Six protons in the 0h11/2 shell with a Gaussian force: bounds on the lowest I = 7 level

Six protons occupy one j = 11/2 orbit, a finite basis of 12 states, as in the simplest model of ¹⁵²Yb on a ¹⁴⁶Gd core. In MeV,
H = −2 n₀ − 0.81 n₂ − 0.43 n₄ − 0.3 n₆ − 0.24 n₈ − 0.18 n₁₀,
where n_J counts the pairs of angular momentum J = 0, 2, …, 10. The pair energies come, scaled and rounded, from an attraction ∝ exp(−r²/μ²) that is the same in all partial waves, with μ = 0.5 in units of the oscillator length. Bound E, the lowest of the four levels with total spin I = 7.

Bounds are rounded outwards (lower ones down, upper ones up), and the certificate's collected terms down. Gaps and percentages come from the printed numbers.

⟨H⟩ depends only on the mean n_J ≥ 0, so minimizing it under any conditions that every state obeys bounds E from below. There are 6·5/2 = 15 pairs, so E ≥ 15·(−2) = −30. Written as a sum over pairs, I² fixes X = 6 n₂ + 20 n₄ + 42 n₆ + 72 n₈ + 110 n₁₀ at I(I + 1) + 6·4·j(j + 1) = 56 + 858 = 914. These sum rules give −14.88, at n₀ = 368/55 and n₁₀ = 457/55.

The square of the rank-k multipole operator (k = 2, …, 11) can't be negative. Recoupled into pairs, it is G_k = 6 + 2 Σ R_k(J) n_J ≥ 0, with R_k(J) = −12{11/2 11/2 J; 11/2 11/2 k} (a 6j symbol). With v particles unpaired (the seniority), the quasi-spin Casimir gives n₀ = (6 − v)(8 − v)/24. The levels divide into 2 with v = 4 and 2 with v = 6, so n₀ ≤ 1/3.

Of these 11 inequalities the minimum violates six. Each step imposes the violated one that raises the bound most. Only the closest runners-up are named, and bounds come from the unrounded minima.
1. Imposing n₀ ≤ 1/3 gives E ≥ −7.55, at n₀ = 1/3, n₂ ≈ 6.72 and n₁₀ = 413/52. In its place, G₁₁ (which was −7.4) would give −8.78, G₃ (which was −15) would give −8.99 and G₅ (which was −13) would give −9.86.
2. G₃ = 6 − (6006 n₀ + 3198 n₂ − 1058 n₄ − 2730 n₆ + 294 n₈ + 2574 n₁₀)/3003 is −8.6 there. Imposing G₃ ≥ 0 gives E ≥ −6.22, at n₀ = 1/3, n₂ ≈ 3.76, n₆ ≈ 4.54 and n₁₀ ≈ 6.37. In its place, G₁₁ (which was −2.8) would give −6.46 and G₈ (which was −0.45) would give −7.47.
3. G₅ = 6 − (14586 n₀ − 102 n₂ − 5695 n₄ + 4953 n₆ − 2445 n₈ + 4851 n₁₀)/7293 is −1.93 there. Imposing G₅ ≥ 0 gives E ≥ −6.14, at n₀ = 1/3, n₂ ≈ 3.60, n₆ ≈ 3.65, n₈ ≈ 2.03 and n₁₀ ≈ 5.39.
4. G₈ = 6 + (4862 n₀ − 2482 n₂ + 1921 n₄ − 1335 n₆ − 1173 n₈ − 77 n₁₀)/2431 is −0.16 there. Imposing G₈ ≥ 0 gives E ≥ −6.13, at n₀ = 1/3, n₂ ≈ 3.57, n₄ ≈ 0.0904, n₆ ≈ 3.63, n₈ ≈ 1.92 and n₁₀ ≈ 5.46.
Now all 11 hold. For a certificate, subtract the conditions with rounded multipliers, collect terms, and give all 15 pairs the lowest coefficient:
H ≥ H − 0.9582 (1/3 − n₀) − 0.1636 G₃ − 0.04662 G₅ − 0.01665 G₈ − 0.005877 (X − 914)
≥ 3.6909 − 0.6547 n₀ − 0.6547 n₂ − 0.6548 n₄ − 0.6548 n₆ − 0.6548 n₈ − 0.6548 n₁₀
≥ 3.6909 − 15·0.6548 ≥ −6.14. The unrounded certificate, which isn't printed, proves the stronger −6.13.
Leaving out one group at a time, the linear program falls to −7.50 without seniority, to −7.47 without the odd-rank G_k and to −6.14 without the even-rank G_k.

Trial states in this sector bound E from above. One of greatest G₂, with n_J ≈ 0, 2.32, 1.83, 3.43, 2.55, 4.87, gives E ≤ −5.18. The best I = 7 vector in 32 determinants (10 ms), with n_J ≈ 0.33, 1.52, 2.63, 2.66, 3.25, 4.60, gives E ≤ −5.43. The best vector's excess of 0.71 MeV over −6.14 comes from the certificate's terms (multiplier times value in the unrounded state), led by 0.1636·2.79 for G₃ (64%), 0.04662·3.64 for G₅ (24%) and 0.01665·4.02 for G₈ (9%). The other 3% is rounding.

For O of the form a†a†a† (T1) or a†a†a (T2), the three-body terms of O†O + OO† ≥ 0 cancel, which leaves 28 matrix conditions on the n_J, of size ≤ 6. Step 4 violates 15, above all T2 at rank 5/2. That one implies −55 n₀ − 68 n₂ + 225 n₄ − 7 n₆ + 39 n₈ − 46 n₁₀ ≥ 0, where step 4 has −442, and this cut alone gives −6.02. With all 28, a minimum (uncertified) has n_J ≈ 0.33, 2.56, 1.85, 2.28, 2.92, 5.05.
conditions | E ≥ | gap | time
sum rules | −14.88 | 519% | <1 ms
linear program | −6.13 | 38% | <1 ms
+ T1 | −5.99 | 31% | 10 ms
+ T2 | −5.84 | 23% | 30 ms
Gaps to the upper bound are shares of the 1.82 MeV spread of the pair energies. So −5.84 ≤ E ≤ −5.43 MeV, with the lower bound from the T2 row, whose own certificate isn't printed.

Nearby spins have these numbers of levels, two lower bounds and upper bound.
I | levels | linear program | + T1, T2 | E ≤
3 | 3 | −6.39 | −6.06 | −5.44
4 | 6 | −6.96 | −6.75 | −6.39
5 | 3 | −6.29 | −5.97 | −5.51
6 | 7 | −6.83 | −6.63 | −6.23
7 | 4 | −6.13 | −5.84 | −5.43
8 | 6 | −6.65 | −6.45 | −6.15
9 | 4 | −5.93 | −5.64 | −5.45
10 | 5 | −6.42 | −6.23 | −6.12
A further trial vector, of unrestricted spin, puts the ground state at or below −7.93. Run on all 17 possible spins, listed or not, the linear program proves that it has I = 0, the least bound among the rest being −7.05 at I = 2.